Second-order bounds on the dipole moment μ_z of NSe

NSe has a bond of 1.65 Å, with z pointing from N to Se. Ĥ is the Coulomb Hamiltonian of 11 electrons (30 more are frozen) in 8 orbitals: 8σ² 9σ² 10σ² 4π⁴ 5π¹ of Hartree–Fock (ROHF) in cc-pVTZ, and the 2 virtual combinations closest to the STO-3G space. Its rounded integrals define a finite-basis problem, not the continuum one. Energies are in Eh, with totals counted from E(ROHF) = −2454.257 Eh. The spin-averaged Fock levels are 8σ −1.164 (62% on N), 9σ −0.781 (63% on Se), 10σ −0.519 (61% on N), 4π −0.453 (56% on Se), 5π −0.163/0.072 and 11σ 0.385 (60% on Se). Percentages are uncertified weights of orbitals on atoms and, below, of vectors in excitations i → a of the ROHF determinant (only the largest are listed).

ψ is the lowest of 252 ²B₁ states (in C₂v), and A is the dipole moment μ_z, Σqz over all charges q, about the centre of nuclear charge (in D). Operators are projected on these states. Enclose ⟨A⟩ in ψ with a width quadratic in the error of the trial states φ: configuration interaction truncated by excitation rank. A sharp floor under the second level may be used. Bounds are rounded outwards. Widths are taken from the printed bounds; other table entries, intermediate steps and diagnostics use unrounded values.

As exceptions, shares of the width and ratios quoted in the text come from the printed numbers. The bound s on the sine of φ's angle to ψ is rounded up.

The one-electron matrix of A has the rounded eigenvalues −4.34, −1.63, −0.93, 0.83, 4.84, 6.33, 6.37, 8.52, and the frozen electrons add −24.72. Filling the unrounded ones from either end with 6 up spins and 5 down spins gives A₋ = −20.9 ≤ A ≤ A₊ = 28.2. The second ²B₁ level (90% 4π → 5π), rounded down, is β = 0.062. A verified Cholesky factorization of Ĥ − β plus a rank-one term proves that only ψ lies below it (this step needs the whole matrix, and is not timed below). Let E and a be the means in φ, r = (Ĥ − E)φ, σ = ‖r‖ and f = (A − a)φ. By Temple and Eckart, the sine of φ's angle to ψ is at most s = σ/√(σ² + (β − E)²).

For x ⊥ φ, subtracting [Ĥ, |x⟩⟨φ| − |φ⟩⟨x|] from A leaves ⟨A⟩ unchanged since ψ is an eigenstate (the hypervirial theorem). In φ, the mean becomes a′ = a − 2⟨r, x⟩ and the spread ρ = ‖f − Kx‖, where K is Ĥ − E projected off φ. Splitting ψ along and across φ then puts ⟨A⟩ between a′ ∓ 2sρ + s²(A∓ − a′ ∓ 2σ‖x‖), and solving Kx ≈ f removes the term linear in s.

CISDTQ has E = −0.0995 and σ = 0.01921, so s = 0.01921/√(0.01921² + 0.1615²) ≈ 0.119. It has a = 2.165, ‖f‖ = 5.851 and ⟨r, f⟩ = 0.00554. On f, K has mean 0.65660 and root mean square 0.68357, so the best multiple is x = (0.65660/0.68357²) f = 1.41 f, with ρ = 5.851×√(1 − (0.65660/0.68357)²) ≈ 1.63. With x minimizing ρ among m vectors f, Kf, …:
m | ms | ρ | ‖x‖ | a′ | 2sρ | lower | upper
0 | – | 5.85 | 0 | 2.165 | 1.38 | 0.4 | 4.0
1 | 0.5 | 1.63 | 8.22 | 2.150 | 0.384 | 1.4 | 3.0
2 | 1 | 1.07 | 9.14 | 2.150 | 0.252 | 1.5 | 2.8
4 | 2 | 0.525 | 10.2 | 2.149 | 0.124 | 1.69 | 2.65
8 | 3 | 0.133 | 11.1 | 2.149 | 0.0315 | 1.79 | 2.56
16 | 5 | 0.00227 | 11.2 | 2.149 | 0.000537 | 1.82 | 2.52
32 | 7 | 1.23×10⁻⁷ | 11.2 | 2.149 | 2.92×10⁻⁸ | 1.82 | 2.52

At m = 8 the bounds are 2.149 − 0.0315 − 0.0140×(23.05 + 0.43) and 2.149 + 0.0315 + 0.0140×(26.05 + 0.43). The two terms in ρ are then 8.2% of the width, against 77% at m = 0. The last x is 73% 4π → 5π, 10% 10σ → 11σ and 5.5% 10σ 4π² → 5π² 11σ, and its largest contributions to a′ − a are −0.013 (10σ² 4π³ → 5π³ 11σ²) and −0.0040 (8σ 10σ 4π³ → 5π³ 11σ²).

Diagonalization gives 2.15, from which these errors are counted. Each row uses the first m within 15% of its best width, and the last column divides its width by 0.416, the distance from ROHF's 1.733 to the uncertified true 2.149 (A₋ or A₊ marks a bound no better than that):
φ | dimension | σ | s | error of a | of the last a′ | width at m = 0 | m used | lower | upper | relative width
ROHF | 1 | 0.351 | 0.985 | −0.42 | 0.71 | 49 | 0 | A₋ | A₊ | 120
CIS | 10 | 0.346 | 0.983 | −0.44 | 0.72 | 49 | 0 | A₋ | A₊ | 120
CISD | 57 | 0.120 | 0.613 | 0.099 | −0.0050 | 34 | 4 | −9 | 14 | 55
CISDT | 152 | 0.0989 | 0.535 | −0.11 | 0.0081 | 27 | 4 | −6 | 11 | 41
CISDTQ | 234 | 0.0192 | 0.119 | 0.016 | −0.00020 | 3.6 | 8 | 1.79 | 2.56 | 1.9

For ROHF and CIS the commutator gains less than 15%. From CIS to CISDTQ, s falls 8.3-fold, the plain width 14-fold and the corrected one 64-fold. The ROHF value, 1.733, is first excluded by CISDTQ, and that proves that correlation in this space raises ⟨A⟩ by 0.08 to 0.79 D. ⟨A⟩ is positive, as CISDTQ is the first to prove, so that the N end is the negative one. Of the uncertified shift, 0.416, changes of occupation (chiefly 8σ −0.010, 10σ −0.033, 4π −0.150, 5π +0.159 and 11σ +0.042) supply 0.170. The other 0.246 is off-diagonal, A_pq times the density matrix, with its largest terms from 4π–5π (2×3.37×0.106 ≈ 0.71), 10σ–11σ (2×3.34×(−0.0536) ≈ −0.36) and 4π–5π (2×3.65×(−0.0154) ≈ −0.11).

Changing N–Se from 1.65 Å, with new orbitals, CISDTQ gives:
N–Se | ROHF | range | s | m | ρ | a′ | lower | upper
1.40 Å | 2.36 | [−21.1, 23.1] | 0.038 | 16 | 0.00064 | 2.329 | 2.294 | 2.359
1.90 Å | 1.16 | [−22, 32.6] | 0.24 | 8 | 0.15 | 1.7 | 0.2 | 3.6
2.20 Å | −0.18 | [−24.3, 37.4] | 0.28 | 4 | 0.41 | 1.0 | −1.3 | 4.1
2.60 Å | −1.16 | [−28.6, 43.1] | 0.059 | 4 | 0.15 | 0.32 | 0.20 | 0.49